Freezing one spin at a time: a lower bound for a C₁₂H₁₂ hydrocarbon with one heptagon in the Hubbard model

The molecule is C₁₂H₁₂, with the SMILES C=CC(=C)C=C1C=CC=CC=C1. Its 12 carbons, numbered in that order, have one π orbital each, and the 12 bonds are 1–2–3–4, 5–6–…–12, 3–5 and 6–12. The Hamiltonian is H = −t Σ hᵢⱼ + U Σ nᵢ↑nᵢ↓, where hᵢⱼ = Σσ (c†ᵢσ cⱼσ + h.c.) hops along a bond. Here t = 1 and U = 2, so energies are in units of t.

We bound E₀, the lowest energy of this finite lattice model with 12 π electrons, from below using only 12×12 matrices.

Bounds are rounded outwards (lower ones down, upper ones up), unless marked “about”. Gaps and percentages come from the printed numbers.

The Hückel levels are −2.1768, −1.8304, −1.3659, −1.2470, −0.7332, −0.1445, 0.4450, 0.5513, 0.8672, 1.7071, 1.8019 and 2.1252, so 12 free electrons close a shell below a gap of 0.5895. Minimizing the one-body part and the interaction separately gives about −15.00. From above, the best determinant found, which breaks spin symmetry with |n↑ − n↓| up to 0.56, gives −8.999 and a Lanczos vector of spin 0 over 853,776 determinants gives E₀ ≤ −9.920, a correlation energy of 0.921.

Every multiplet has a state with six electrons of each spin. Write H = H↑ + H↓, where H↑ has the up spins' one-body terms and half of the interaction. The down electrons don't move in H↑ (a Falicov–Kimball model), so its minimum is found by freezing them on six atoms, raising those by 1, and filling the lowest six levels. H↓ has the same minimum. There are 924 patterns, in 508 symmetry classes, and all were bounded in interval arithmetic in 0.04 s. These are the lowest eight and the highest two. A bond is cut if just one of its ends holds a frozen electron.

frozen on | equivalent patterns | bonds cut | moving electrons there | energy ≥
{1, 3, 6, 7, 9, 11} | 2 | 11 | 1.75 | −5.2277
{1, 3, 6, 8, 9, 11} | 2 | 11 | 1.78 | −5.1975
{2, 3, 6, 7, 9, 11} | 2 | 10 | 1.84 | −5.1698
{2, 4, 5, 7, 9, 11} | 2 | 11 | 1.70 | −5.1406
{2, 3, 6, 8, 9, 11} | 2 | 10 | 1.86 | −5.1400
{1, 3, 7, 8, 10, 12} | 2 | 10 | 1.88 | −5.1391
{2, 4, 6, 7, 9, 11} | 2 | 10 | 1.81 | −5.1389
{1, 3, 6, 7, 9, 12} | 2 | 9 | 1.94 | −5.1206
{3, 4, 5, 6, 9, 10} | 1 | 5 | 2.66 | −4.5859
{1, 2, 3, 4, 5, 6} | 1 | 2 | 2.18 | −4.5532

With {1, 3, 6, 7, 9, 11} frozen, the filled levels are −1.675, −1.394, −0.934, −0.798, −0.371 and −0.054, and the next is 0.940. No pattern cuts more than its 11 bonds. Before rounding, the filled levels add up to the table's first energy, so E₀ ≥ 2×(−5.2277) = −10.4554. That closes 89% of the distance from −15.00 to the upper bound and leaves 58% of the correlation energy.

Nothing yet makes the frozen and the moving electrons share one density, as the two spins do at Sᶻ = 0 in any multiplet. Adding Σ wᵢ(nᵢ↑ − nᵢ↓) to H↑ and subtracting it from H↓ leaves H unchanged, and keeps the halves mirror images. A moving electron now pays wᵢ and a frozen one −wᵢ. The table gives mean densities per spin and atom for the pattern above, each rounded on its own, and tuned values of w, with w₁ = 0.

equivalent atoms | frozen | moving | trial state | w
1 | 1 | 0.24 | 0.50 | 0
2 | 0 | 0.70 | 0.50 | 0
3 | 1 | 0.34 | 0.51 | −0.01
4 | 0 | 0.81 | 0.52 | −0.02
5 | 0 | 0.74 | 0.54 | 0.04
6 | 1 | 0.34 | 0.50 | −0.01
7, 12 | 1/2 | 0.47 | 0.48 | −0.14
8, 11 | 1/2 | 0.47 | 0.49 | −0.15
9, 10 | 1/2 | 0.48 | 0.49 | −0.16

lowest patterns now | bonds cut | filled levels' sum ≥ | Σw over the pattern | energy ≥
{2, 4, 5, 6, 8, 10} | 10 | −5.4803 | −0.3 | −5.1803
{1, 3, 6, 7, 9, 11} | 11 | −5.6487 | −0.47 | −5.1787
{2, 4, 5, 7, 9, 11} | 11 | −5.6078 | −0.43 | −5.1778
{2, 3, 4, 5, 6, 8} | 5 | −5.3212 | −0.15 | −5.1712
{1, 3, 4, 5, 6, 8} | 6 | −5.3162 | −0.15 | −5.1662
{1, 3, 5, 6, 7, 9} | 7 | −5.4437 | −0.28 | −5.1637

So E₀ ≥ 2×(−5.1803) = −10.3606, and the gap shrinks by 18%, to 48% of the correlation energy. For other U and electron numbers N the same steps give:

U | N | a lowest pattern at w = 0 | bonds cut | E₀ ≥ | with tuned w | E₀ ≤ (determinant)
−4 | 12 | {2, 4, 5, 7, 9, 11} | 11 | −31.690 | −31.658 | −29.251
0.5 | 12 | {1, 3, 6, 7, 9, 11} | 11 | −13.643 | −13.581 | −13.482
4 | 12 | {1, 3, 6, 7, 9, 11} | 11 | −7.690 | −7.664 | −5.242
8 | 12 | {1, 3, 6, 7, 9, 11} | 11 | −4.813 | −4.810 | −2.718
16 | 12 | {1, 3, 6, 7, 9, 11} | 11 | −2.644 | −2.644 | −1.371
2 | 10 | {4, 5, 7, 9, 12} | 9 | −11.820 | −11.413 | −10.476
2 | 14 | {1, 2, 3, 6, 8, 9, 11} | 9 | −7.497 | −7.151 | −6.061